Blume–Capel model on the ABC-stacked triangular lattice, with J₁, J₂, J₃, J₄ and D

The infinite ABC-stacked triangular lattice consists of the integer points (x, y, z) with x − y ≡ z mod 3, with metric R² = x² + xy + y² + 4z². Each site has a spin S = 0 or ±1, and H = Σ J SᵢSⱼ + Σ D Sᵢ², counting each pair once, with couplings labelled by symmetry class.

class | R² | example | pairs per site
1 | 3 | (0,0,0) to (1,1,0) | 3
2 | 5 | (0,0,0) to (1,0,1) | 3
3 | 8 | (0,0,0) to (0,2,1) | 3
4 | 9 | (0,0,0) to (3,0,0) | 3

Bound the ground-state energy per site, E₀, for (J₁, J₂, J₃, J₄, D) = (−3, −1, 2, 1, 3), (3, 1, 1, −1, 1), (3, −2, 1, −2, 8) and (−8, 3, 1, 7, 21).

With spatial averages Q = ⟨S²⟩ and C = ⟨SᵢSⱼ⟩, the energy per site is E = 3J₁C₁ + 3J₂C₂ + 3J₃C₃ + 3J₄C₄ + DQ. An inequality that holds in every state of a small cluster can be averaged over all the cluster's symmetry images. That makes it a linear constraint on these moments in any configuration, periodic or not. Below, a, b, c, … are the values on a cluster's sites, in order, and brackets give the classes of their pairs. Each step adds a constraint that the last optimum violates, and minimizes E again. The steps were picked from a wider search, with the final certificate known.

For (−3, −1, 2, 1, 3), E = 3Q − 9C₁ − 3C₂ + 6C₃ + 3C₄. Term by term, E ≥ −21 at the moments (Q, C₁, C₂, C₃, C₄) = (0, 1, 1, −1, −1).
On the pair a (0,0,0), b (1,1,0) [in class 1], the integer N = a−b has ⟨N⟩ = 0 and ⟨N²⟩ = 2Q − 2C₁, so N(N−1) ≥ 0 gives L₁ = Q − C₁ ≥ 0. It was −1 at the last optimum; now linear programming gives E ≥ −18 at (1, 1, 1, −1, −1).
On the triangle a (0,0,0), b (3,0,0), c (1,1,0) [ac, bc in class 1; ab in 4], (2c−a−b)(2c−a−b−1) ≥ 0 gives L₂ = 3Q − 4C₁ + C₄ ≥ 0. It was −2; now E ≥ −27/2 at (1, 1/2, 1, −1, −1).
On (0,0,0), (1,1,0), (0,2,1) [ab in 1; bc in 2; ac in 3], (a−2b+c)(a−2b+c−1) ≥ 0 gives L₃ = 3Q − 2C₁ − 2C₂ + C₃ ≥ 0. It was −1; now E ≥ −12 at (1, 1/2, 1/2, −1, −1).
On the sites of L₂, ab − ac − bc ≥ −1 in all 3³ states, so L₄ = 1 − 2C₁ + C₄ ≥ 0. It was −1; now E ≥ −9 at (1, 1, 0, −1, 1).
On the sites of L₃, −ab + ac − bc ≥ −1 in all 3³ states, so L₅ = 1 − C₁ − C₂ + C₃ ≥ 0. It was −1; now E ≥ −8 at (1/3, 0, 0, −1, −1).
On (0,0,0), (0,2,1) [in class 3], a² + b² + 2ab ≥ 0 in all 3² states, so L₆ = Q + C₃ ≥ 0. It was −2/3; now E ≥ −6 at (1/2, 1/4, 1/4, −1/2, −1/2).
The certificate is E + 6 = 3L₄ + 3L₅ + 3L₆, in which no term is negative. From above, a search of periodic cells suggests S = −1 where z ≡ 0 mod 2; otherwise S = +1 (2-site cell). Per cell SᵢSⱼ sums to 6 over 6, −6 over 6, −6 over 6 and 6 over 6 pairs, and the moments are (1, 1, −1, −1, 1), so E₀ = −6.
Relative to the ordering energy (a uniformly random configuration’s energy minus this one’s), 2 + 6 = 8, the gap went 188%, 150%, 94%, 75%, 38%, 25%, 0, and dropping one constraint reopens it to 38% (L₄), 38% (L₅) or 25% (L₆). The simpler choice of S = 0 everywhere has moments (0, 0, 0, 0, 0), so the certificate's nonzero terms are L₄ = 1 and L₅ = 1, and it lies 3·1 + 3·1 = 6 above the lower bound.

For (3, 1, 1, −1, 1), E = Q + 9C₁ + 3C₂ + 3C₃ − 3C₄. With L₁ to L₆, E ≥ −17 at (1, −1, −1, −1, 1).
On (2,−1,0), (0,0,0), (1,1,0) [all pairs in class 1], ab + ac + bc ≥ −1 in all 3³ states, so L₇ = 1 + 3C₁ ≥ 0. It was −2; now E ≥ −11 at (1, −1/3, −1, −1, 1).
On the sites of L₃, ab + ac + bc ≥ −1 in all 3³ states, so L₈ = 1 + C₁ + C₂ + C₃ ≥ 0. It was −4/3; now E ≥ −8 at (0, −1/3, −1, 1/3, 1).
On (0,0,0), (3,0,0) [in class 4], (a−b)(a−b−1) ≥ 0 gives L₉ = Q − C₄ ≥ 0. It was −1; now E ≥ −7 at (1, −1/3, −1, 1/3, 1).
On the tetrahedron a (0,0,0), b (1,1,0), c (1,0,1), d (0,2,1), add these lines, whose means follow the arrows:
  2(b² + c²) + a² + d² → 6Q
  3(ab + cd) → 6C₁
  4bc + 3(ac + bd) → 10C₂
  2ad → 2C₃
Over 3⁴ states the least sum is 0, so L₁₀ = 3Q + 3C₁ + 5C₂ + C₃ ≥ 0. It was −8/3, but (1, −1/3, −1/3, −1/3, 1) still reaches −7.
On a (0,0,0), b (1,1,0), c (−1,2,0), d (1,0,1), e (0,2,1), add:
  ab + ac + bc + de → 4C₁
  ad + bd + be + ce → 4C₂
  ae + cd → 2C₃
Over 3⁵ states the least sum is −2, so L₁₁ = 1 + 2C₁ + 2C₂ + C₃ ≥ 0. It was −2/3, but (1, −1/3, 1/3, −1, 1) still reaches −7.
On (0,0,0), (3,0,0), (1,0,1) [ac in 2; bc in 3; ab in 4], −ab − ac + bc ≥ −1 in all 3³ states, so L₁₂ = 1 − C₂ + C₃ − C₄ ≥ 0. It was −4/3; now E ≥ −17/3 at (1, −1/3, −1/9, −1/9, 1).
The certificate is E + 17/3 = (5/3)L₇ + L₉ + 2L₁₁ + L₁₂ + (1 − C₄). Take S = −1 where 2x + z ≡ 0, 1, 3 mod 6; otherwise S = +1 (6-site cell). Per cell SᵢSⱼ sums to −6 over 18, −2 over 18, −2 over 18 and 18 over 18 pairs, which matches the optimum, so E₀ = −17/3.
Relative to the ordering energy, 2/3 + 17/3 = 19/3, the gap went 179%, 84%, 37%, 21%, 21%, 21%, 0, and dropping one constraint reopens it to 53% (L₇), 7.0% (L₉), 21% (L₁₁) or 21% (L₁₂). For general couplings the multipliers are (3J₁ − 2J₂ − 2J₃)/3 on L₇, D on L₉, J₂ + J₃ on L₁₁, 2J₃ − J₂ on L₁₂ and J₂ − 2J₃ − 3J₄ − D on (1 − C₄). Varying J₄ alone, the proof holds for J₄ ≤ −2/3.

For (3, −2, 1, −2, 8), E = 8Q + 9C₁ − 6C₂ + 3C₃ − 6C₄. With L₁ to L₁₂, E ≥ −22/3 at (1/3, −1/3, 1, 1/3, 1/3).
On (0,0,0), (1,0,1) [in class 2], (a−b)(a−b−1) ≥ 0 gives L₁₃ = Q − C₂ ≥ 0. It was −2/3; now E ≥ −16/3 at (1/3, −1/3, 1/3, −1/3, 1/3).
On the sites of L₁₂, (b+c−2a)(b+c−2a−1) ≥ 0 gives L₁₄ = 3Q − 2C₂ + C₃ − 2C₄ ≥ 0. It was −2/3; now E ≥ −4 at (1, −1/3, 1, 1, 1).
On the tetrahedron a (2,−1,0), b (0,0,0), c (1,1,0), d (1,0,1) [ab, ac, bc in 1; ad, bd, cd in 2], a² + b² + c² + 2ab + 2ac − ad + 2bc − bd − cd ≥ 0 in all 3⁴ states, so L₁₅ = Q + 2C₁ − C₂ ≥ 0. It was −2/3; now E ≥ −11/4 at (1/2, −1/4, 0, −1/2, 1/2).
On the sites of L₁₂, a² + b² − 2ab − ac + bc ≥ 0 in all 3³ states, so L₁₆ = 2Q − C₂ + C₃ − 2C₄ ≥ 0. It was −1/2; now E ≥ −2 at (1, −1/3, 1/3, 1/3, 1).
On the octahedron a (0,0,0), b (1,1,0), c (−1,2,0), d (1,0,1), e (−1,1,1), f (0,2,1) [ab, ac, bc, de, df, ef in 1; ad, ae, bd, bf, ce, cf in 2; af, be, cd in 3], N = d+e+f−a−b−c has ⟨N⟩ = 0 and ⟨N²⟩ = 6Q + 12C₁ − 12C₂ − 6C₃, so N(N−1) ≥ 0 gives L₁₇ = Q + 2C₁ − 2C₂ − C₃ ≥ 0. It was −2/3; now E ≥ −11/6 at (5/6, −1/3, 1/6, −1/6, 2/3).
On a (1,−2,0), b (2,−1,0), c (0,0,0), d (3,0,0), e (1,1,0), f (−1,2,0), g (1,0,1), add:
  b² + c² + e² + g² → 4Q
  2(bc + be + ce) → 6C₁
  −2(bg + cg + eg) → −6C₂
  ag + dg + fg → 3C₃
  −(ae + bf + cd) → −3C₄
Over 3⁷ states the least sum is −2, so L₁₈ = 2 + 4Q + 6C₁ − 6C₂ + 3C₃ − 3C₄ ≥ 0. It was −1/6; now E ≥ −9/5 at (4/5, −1/3, 2/15, −2/15, 2/3).
The certificate is E + 9/5 = (7/5)L₇ + (3/2)L₁₅ + (27/10)L₁₆ + (3/10)L₁₇ + (1/5)L₁₈. Take S = 0 where y ≡ 0, 5 mod 10; S = −1 for 1, 4, 7, 8; otherwise S = +1 (10-site cell). Per cell SᵢSⱼ sums to −10 over 30, 4 over 30, −4 over 30 and 20 over 30 pairs, which matches the optimum, so E₀ = −9/5.
Relative to the ordering energy, 16/3 + 9/5 = 107/15, the gap went 78%, 50%, 31%, 13%, 2.8%, 0.47%, 0, and dropping one constraint reopens it to 9.8% (L₇), 5.4% (L₁₅), 7.9% (L₁₆), 2.8% (L₁₇) or 0.47% (L₁₈). For general couplings the multipliers are (5J₁ + 4J₂ − 4J₃ − 10J₄ − 2D)/5 on L₇, (3J₂ + 3J₃ + 9J₄ + 3D)/2 on L₁₅, (9J₂ − 9J₃ − 15J₄ + 3D)/10 on L₁₆, (−9J₂ − 21J₃ − 15J₄ − 3D)/10 on L₁₇ and (3J₃ − 3J₂ − D)/5 on L₁₈. Varying D alone, the proof holds for 7 ≤ D ≤ 9. Above 9 the structure is beaten by S = −1 where y ≡ 0 mod 3; S = +1 for 2; otherwise S = 0 (3-site cell), with moments (2/3, −1/3, 0, 0, 2/3).

For (−8, 3, 1, 7, 21), E = 21Q − 24C₁ + 9C₂ + 3C₃ + 21C₄. With L₁ to L₁₈, E ≥ −81/5 at (1/3, 0, −2/15, −1/3, −1).
On the sites of L₉, a² + b² + 2ab ≥ 0 in all 3² states, so L₁₉ = Q + C₄ ≥ 0. It was −2/3; now E ≥ −213/20 at (1/2, 1/4, −7/20, −1/2, −1/2).
On the sites of L₁₂, a² + c² + ab + 2ac + bc ≥ 0 in all 3³ states, so L₂₀ = 2Q + 2C₂ + C₃ + C₄ ≥ 0. It was −7/10; now E ≥ −37/4 at (1/2, 1/4, −7/12, 2/3, −1/2).
On the centred triangle a (0,0,0), b (3,0,0), c (1,1,0), d (0,3,0), add:
  2c² + a² + b² + d² → 5Q
  −3(ac + bc + cd) → −9C₁
  2(ab + ad + bd) → 6C₄
Over 3⁴ states the least sum is 0, so L₂₁ = 5Q − 9C₁ + 6C₄ ≥ 0. It was −11/4; now E ≥ −18/11 at (9/11, −1/11, −5/11, 1/11, −9/11).
On a (2,−1,0), b (0,0,0), c (3,0,0), d (1,1,0), e (−1,2,0), f (2,2,0), g (0,3,0), k (1,0,1), l (2,1,1), m (0,2,1), add:
  10d² + 6(k² + l² + m²) + 4(a² + b² + c² + e² + f² + g²) → 52Q
  2(ab + cf + eg) − 2(kl + km + lm) − 4(ad + bd + cd + de + df + dg) → −24C₁
  7(ak + bk + cl + em + fl + gm) + 2(dk + dl + dm) → 48C₂
  2(al + bm + ck + ek + fm + gl) → 12C₃
  7(ae + af + bc + bg + cg + ef) → 42C₄
Over 3¹⁰ states the least sum is −4, so L₂₂ = 2 + 26Q − 12C₁ + 24C₂ + 6C₃ + 21C₄ ≥ 0. It was −35/11; now E ≥ −37/44 at (9/11, −1/11, −25/132, −29/66, −9/11).
On a (2,0,−1), b (0,1,−1), c (2,−1,0), d (0,0,0), e (3,0,0), f (−1,2,0), g (2,2,0), k (0,3,0), l (2,1,1), m (0,2,1), add:
  a² + b² + c² + d² + e² + f² + g² + k² + l² + m² → 10Q
  ac + ae + bd + bf + el + fm + gl + km → 8C₂
  ad + ag + bc + bk + cl + dm + gm + kl → 8C₃
  2(cg + dk) + cf + de + ek + fg → 8C₄
Over 3¹⁰ states the least sum is 0, so L₂₃ = 5Q + 4C₂ + 4C₃ + 4C₄ ≥ 0. It was −56/33; now E ≥ −67/100 at (23/25, 7/15, −69/100, −59/150, −1/15).
On a (2,0,−1), b (0,1,−1), c (2,−1,0), d (0,0,0), e (3,0,0), f (1,1,0), g (−1,2,0), k (2,2,0), l (0,3,0), m (2,1,1), o (0,2,1), add:
  12f² + 3(c² + d² + e² + g² + k² + l²) + 2(a² + b² + m² + o²) → 38Q
  2(ab + mo) − 4(ef + fg) − 6(cf + df + fk + fl) → −28C₁
  3(ae + af + bf + bg + em + fm + fo + go) + ac + bd + km + lo → 28C₂
  3(ad + bc + ko + lm) → 12C₃
  6(cg + ck + de + dl + el + gk) → 36C₄
Over 3¹¹ states the least sum is −4, so L₂₄ = 2 + 19Q − 14C₁ + 14C₂ + 6C₃ + 18C₄ ≥ 0. It was −41/150; now E ≥ −15/23 at (52/69, 8/23, −13/23, −56/207, −22/207).
The certificate is E + 15/23 = (18/23)L₂₀ + (51/23)L₂₁ + (6/23)L₂₂ + (3/46)L₂₃ + (3/46)L₂₄. Take S = 0 where x − 2y + z ≡ 0 mod 5; S = −1 for 3, 4; otherwise S = +1 (5-site cell). Per cell SᵢSⱼ sums to 6 over 15, −9 over 15, −5 over 15 and −1 over 15 pairs, and the moments are (4/5, 2/5, −3/5, −1/3, −1/15), so −15/23 ≤ E₀ ≤ −3/5. The gap, (6/23)·(1/5) = 6/115, comes from L₂₂ = 1/5. The search did not close it.
Relative to the ordering energy, 14 + 3/5 = 73/5, the gap went 107%, 69%, 59%, 7.1%, 1.7%, 0.48%, 0.36%, and dropping one constraint widens it to 0.95% (L₂₀), 37% (L₂₁), 3.0% (L₂₂), 0.67% (L₂₃) or 0.48% (L₂₄). The simpler choice of S = 0 everywhere has moments (0, 0, 0, 0, 0), so the certificate's nonzero terms are L₂₂ = 2 and L₂₄ = 2, and it lies (6/23)·2 + (3/46)·2 = 15/23 above the lower bound.

The searches whose results were kept took 2 s.